Delsarte–Yudin and Cohn–Woo three-point bounds for 15 particles on the sphere S⁸ with the Yukawa repulsion exp(−2r)/r

N = 15 classical particles lie on the unit sphere in ℝ⁹, and r is the chord between two. The energy E sums exp(−2r)/r over all 105 pairs, and E₀ is its minimum.

Bounds are rounded outwards (lower ones down, upper ones up). The percentages that pairs and triples leave or close come from the printed bounds.

Write exp(−2r)/r as f(t), with t = x·y = 1 − r²/2. The zonal polynomials of S⁸ are P₁ = t, P₂ = (9t² − 1)/8, P₃ = (11t³ − 3t)/8, P₄ = (143t⁴ − 66t² + 3)/80, … By the addition theorem, each structure factor S_k = 1 + (2/15) Σ_pairs P_k(t) is a sum of squares. For h = Σ c_k P_k,
E = 112.5 c₀ − 7.5 h(1) + Σ_pairs (f − h) + 7.5 Σ_(k≥1) c_k S_k,
so E₀ ≥ 112.5 c₀ − 7.5 h(1) if h ≤ f and c₁, c₂, … ≥ 0.

Where should h touch f? The uniform moments are ⟨t^j⟩ = 0, 1/9, 0, … If S₁ to S_m vanished, a particle's 14 partners would have Σ t^j = 15⟨t^j⟩ − 1 = −1, 2/3, −1, … up to j = m. Rule m, the Gauss or Radau quadrature for these sums, puts w partners at each root t of a polynomial. As f's derivatives are nonnegative, its Hermite interpolant there is an h ≤ f. Each has c_k ≥ 0, and proves E₀ ≥ 7.5 Σ w f. The last column is the rule's own 1 + Σ w P_(m+1)(t), which no real configuration can make negative. All entries are calculated from the unrounded t and w.
m | polynomial | t (w) | f(t) | lower bound | S_(m+1)
1 | 14t + 1 | −1/14 (14) | 0.03656 | 3.838 | −0.67
2 | (t + 1)(39t + 1) | −1 (0.66), −1/39 (13.34) | 0.009158, 0.03981 | 4.0285 | 0.47
At m = 3, 15t² + 24t + 1 has a root outside (−1, 1). Rule 2 has S₄ = 2.2, S₅ = 0.28, S₆ = 1.5, S₇ = 0.38, S₈ = 1.8, and nothing negative up to k = 14, so by duality those degrees add nothing.

For an explicit h of degree 2, round the nodes to −1, 0, 0 (doubled where h is tangent). Calculated unrounded and shown to 6 decimals, f's divided differences are
order 0: 0.009158, 0.041794, 0.041794
order 1: 0.032636, 0.080003
order 2: 0.047367
h = 0.009158 + 0.032636(t + 1) + 0.047367(t + 1)t
= 0.041794 + 0.080003t + 0.047367t²
= 0.047057 + 0.080003 P₁ + 0.042104 P₂.
Here f − h = (t + 1)t² f⁽³⁾(ξ)/6 ≥ 0, h(1) = 0.16916 and E₀ ≥ 4.025.

Could real particles follow rule 2? Call its shells A, B. The polynomials ℓ_a = Σ ℓ_ak P_k that are 1 on shell a and 0 on the others are −0.0263 − 1.0263 P₁, 1.0263 + 1.0263 P₁. Sums of their products would be uniform averages, so a pair in shell c, at t, would carry 15 Σ ℓ_ak ℓ_bk P_k(t)/n_k − ℓ_a(1)δ_bc − ℓ_b(1)δ_ac triangles with the other sides a and b, where n_k = 1, 9 counts harmonics. The table uses the unrounded t and ℓ.
ab on c | Gram determinant | count
AA on A | −4 | 0.36
AB on A | −1.052 | −0.702
BB on A | −0.003 | 14.044
AA on B | −1.052 | −0.035
AB on B | −0.003 | 0.693
BB on B | 0.998 | 11.65
The count is negative for AB on A and AA on B. The count is positive, although a negative determinant forbids the triangle, for AA on A, BB on A and AB on B.

For three distinct particles x, y, z let u = x·y, v = x·z, p = y·z − uv and q = (1 − u²)(1 − v²). The zonal polynomials of the azimuths about x become Q₀ = 1, Q₁ = p, Q₂ = (8p² − q)/7, Q₃ = (10p³ − 3pq)/7, Q₄ = (40p⁴ − 20p²q + q²)/21, Q₅ = (56p⁵ − 40p³q + 5pq²)/21, … Averaged over triples, M_k[i, j] = 13⟨u^i v^j Q_k⟩ + ⟨u^(i+j) (1 − u²)^k⟩ is positive semidefinite, by the same addition theorem, and the Gram determinant requires q ≥ p². A semidefinite program adds this up to total degree D, and interval arithmetic verifies its bound.
D | moments | nearest shells t (w) with w > 0.06, uncertified | lower bound | seconds
4 | 10 | −1 (0.7), −0.16 (1), −0.02 (12.3) | 4.0389 | 0.06
6 | 22 | −0.94 (0.8), −0.07 (4), −0.0002 (9.3) | 4.0493 | 0.2
8 | 40 | −1 (0.1), −0.95 (0.6), −0.42 (0.5), −0.01 (12.8) | 4.0610 | 0.3
10 | 66 | −1 (0.6), −0.26 (1.5), 0 (11.9) | 4.0624 | 1.4
12 | 101 | −1 (0.6), −0.26 (1.5), 0 (11.9) | no gain | 1.6
14 | 146 | −1 (0.6), −0.26 (1.5), 0 (11.9) | no gain | 2.7

The best of 1000 numerical descents has, numerically, 2 kinds of site (10 + 5). Its pairs lie at t = −1 (×5), −1/4 (×10), 0 (×90), where f = 0.009158, 0.02677, 0.04179. Its verified energy gives 4.0624 ≤ E₀ ≤ 4.0750. Random positions average 6.217, so the correlation energy (the amount that the upper bound saves) is 2.142. Pairs alone leave 2.2% of the correlation energy. Triples close 22.4% of that at D = 4, 44.7% at D = 6, 69.9% at D = 8, 72.9% at D = 10, 72.9% at D = 12 and 72.9% at D = 14, leaving 0.59%.

At D = 6 the gain over pairs (uncertified) falls to 16% without M₁ and 27% without M₂. It stays above 95% without any one of q ≥ p², M₀ and M₃. At D = 10, S₁ to S₄ are 0, 0.038, 0.52, 2.0 in the relaxed optimum (where 0 means under 10⁻⁴) and 0, 0.094, 0.43, 2.1 in the trial. On the trial, the certificate's slack comes from M₂ (over 99%) and smaller terms (under 1%). No pair's slack can exceed the gap, so interval bounds on it show that a ground state has every r ≥ 0.7.